A donor in a parabolic dot and a magnetic field

The confinement has ω_x = 0.1, ω_y = 0.1 and ω_z = 0.1, and B = 0.25 lies along z. In effective atomic units and without spin, H = ½(p + A)² + 0.005x² + 0.005y² + 0.005z² − 1/r, with A = (−0.125y, 0.125x, 0). Enclose E, the lowest level with L_z = m = 0 and even parity under z → −z, in the 3D continuum.

Bounds, including intermediate ones, are rounded outwards (lower ones down, upper ones up), and each ε up to which W ≥ 0 is proved is rounded down. Gaps and percentages come from the printed numbers.

In this sector H = H₀ − 1/r with H₀ = ½p² + 0.0128125ρ² + 0.005z², where ρ² = x² + y². Its transverse frequency is 0.1601. Its spectrum in the sector starts at E₀ = 0.1601 + 0.5·0.1 ≈ 0.2101.

Dropping the harmonic terms leaves the Coulomb level n = 1, so E ≥ −1/2. By the diamagnetic inequality, 0.485(p + A)² − 1/r ≥ −0.5/0.97. The rest of H is at least 0.0263, so E ≥ −0.4892. Giving 0.48p² to the attraction puts its level n = 1 at −0.5/0.96. Then H₀ − 0.48p² starts at 0.2101·√0.04 ≥ 0.0420. Together, E ≥ −0.4789. From above, the trial function e^(−λr) with nℓ = 1s has ⟨H⟩ = 0.5λ² − λ + 0.030625/λ², and λ = 1.1 gives E ≤ −0.4696.

To prove E ≥ ε, show that H − ε has no negative eigenvalue. For a share t of the kinetic energy, write H − ε = [t(p² + λ²)/2 − 1/r] + W. The bracket is diagonal in the Sturmians, which are Coulomb functions with the common exponent λ and ⟨1/r⟩ = 1. Its entries are tλn − 1, with n = radial nodes + ℓ + 1, so only the first few are negative. If W ≥ 0, then W ≥ WP(PWP)⁻¹PW for any projector P (Aronszajn), and with P on a few Sturmians that leaves a finite matrix. For one function φ, with w = ⟨s, Wφ⟩ on each Sturmian s, the determinant changes sign, so that one negative eigenvalue is lifted, if ⟨φ, Wφ⟩ + Σw²/(tλn − 1) < 0. Sturmians left out of a table have w = 0.

Take t = 0.8934, λ = 1.1 and ε = −0.4721. Then H₀ − 0.4467p² starts at 0.210078·√0.1066 ≥ 0.068589. That is at least ε + tλ²/2 = 0.068407, so W ≥ 0. For the single Sturmian φ with nℓ = 1s,
  Wφ = [0.11726/r − 0.1329 + 0.0128125ρ² + 0.005z²]φ.
The table has each operator's element between s and φ at λ = 1. By scaling, w is their sum with the weights −0.1329/1.1 ≈ −0.12082, 0.0128125/1.1³ ≈ 0.0096262 and 0.005/1.1³ ≈ 0.0037566, plus 0.11726 for s = φ.
s (nℓ) | overlap | ρ² | z² | w | tλn − 1 | w²/(tλn − 1)
1s | 1 | 2 | 1 | 0.01945 | −0.01726 | −0.02192
2s | −√2/2 | −3√2 | −3√2/2 | 0.03662 | 0.96548 | 0.001389
3s | 0 | 2√3 | √3 | 0.03985 | 1.94822 | 8.151e-4
3d | 0 | −√6 | √6 | −0.01438 | 1.94822 | 1.1e-4
4s | 0 | −1 | −1/2 | −0.01150 | 2.93096 | 4.5e-5
4d | 0 | 1 | −1 | 0.005870 | 2.93096 | 1.2e-5
The last column and ⟨φ, Wφ⟩ = 0.01945 add up to −9.9e-5 < 0. That lifts the bracket's only negative entry, so E ≥ −0.4721.

Now P takes all Sturmians with n ≤ N. The upper bound is Rayleigh–Ritz's in the same shells, with its own λ, and both are checked in interval arithmetic.
N | functions | λ | t | lower | upper | gap/binding | seconds, given λ
1 | 1 | 1.1 | 0.8934 | −0.47202 | −0.4696 | 0.0035 | 0.01
2 | 2 | 1.1 | 0.8934 | −0.472003 | −0.47174 | 3.9e-4 | 0.01
3 | 4 | 1.2 | 0.7894 | −0.4719658 | −0.471943 | 3.3e-5 | 0.01
5 | 9 | 1.2 | 0.7894 | −0.47196323 | −0.47196256 | 9.8e-7 | 0.01
With E₀ ≈ 0.210078106, the binding energy obeys 0.68204066 ≤ E₀ − E ≤ 0.68204134, and relative gaps use its lower end. The earlier lower bounds fall short of the best upper one by 4.1% (free atom), 2.5% (diamagnetic inequality), 1.0% (shared kinetic energy) and 0.020% (one-function projection). For a host like InP (mass 0.08, permittivity 12.5) the energy unit is 13.9 meV, so this level lies about 9.48 meV below E₀ at 2.41 T.

Perturbation theory from −1/2 adds 0.030625 at first order, and −0.0033608 (ℓ = 0) and −2.0345e-4 (ℓ = 2) at second order. Its total, −0.472939, is below the best lower bound by 0.14% of the binding energy.

At N = 3 and λ = 1.2, a small t leaves more Sturmians with tλn < 1, and a large t makes W ≥ 0 fail sooner:
t | 1/(tλ) | W ≥ 0 is proved up to ε = | lower
0.08 | 10.4 | 0.1438 | none found
0.2 | 4.17 | 0.0438 | none found
0.4 | 2.08 | −0.1253 | −0.47230
0.7894 | 1.06 | −0.471961 | −0.4719658
0.89 | 0.936 | −0.5712 | −0.5712

The best Ritz function's moments (uncertified), with the first trial's in brackets, are ⟨1/r⟩ ≈ 1.05 (1.10), ⟨ρ²⟩ ≈ 1.69 (1.65) and ⟨z²⟩ ≈ 0.886 (0.826). The weights of ℓ = 0 and 2 are 0.99986 and 1.4e-4.

Other levels, bounded the same way:
sector | level | lower | upper | level − E ≥ | ≤
m = 0, odd in z | 1 | 0.00254 | 0.00255 | 0.47450 | 0.47452
m = −1, even in z | 1 | −0.08701 | −0.08700 | 0.38495 | 0.38497
m = −1, odd in z | 1 | 0.11051 | 0.11052 | 0.58247 | 0.58249

The sector's lowest level of H + gρ² is concave in g, and its slope is the mean ⟨ρ²⟩. So the chords between lower bounds at ±g and E ≤ −0.47196256 enclose that mean.
g | lower at g | lower at −g | mean ≥ | ≤
0.004 | −0.46532500 | −0.47884661 | 1.659 | 1.722
0.0004 | −0.47128914 | −0.47264026 | 1.683 | 1.695
0.00004 | −0.47189576 | −0.47203119 | 1.670 | 1.716
The magnetic moment is −dE/dB = −0.0625⟨ρ²⟩, so it lies between −0.10594 and −0.10518.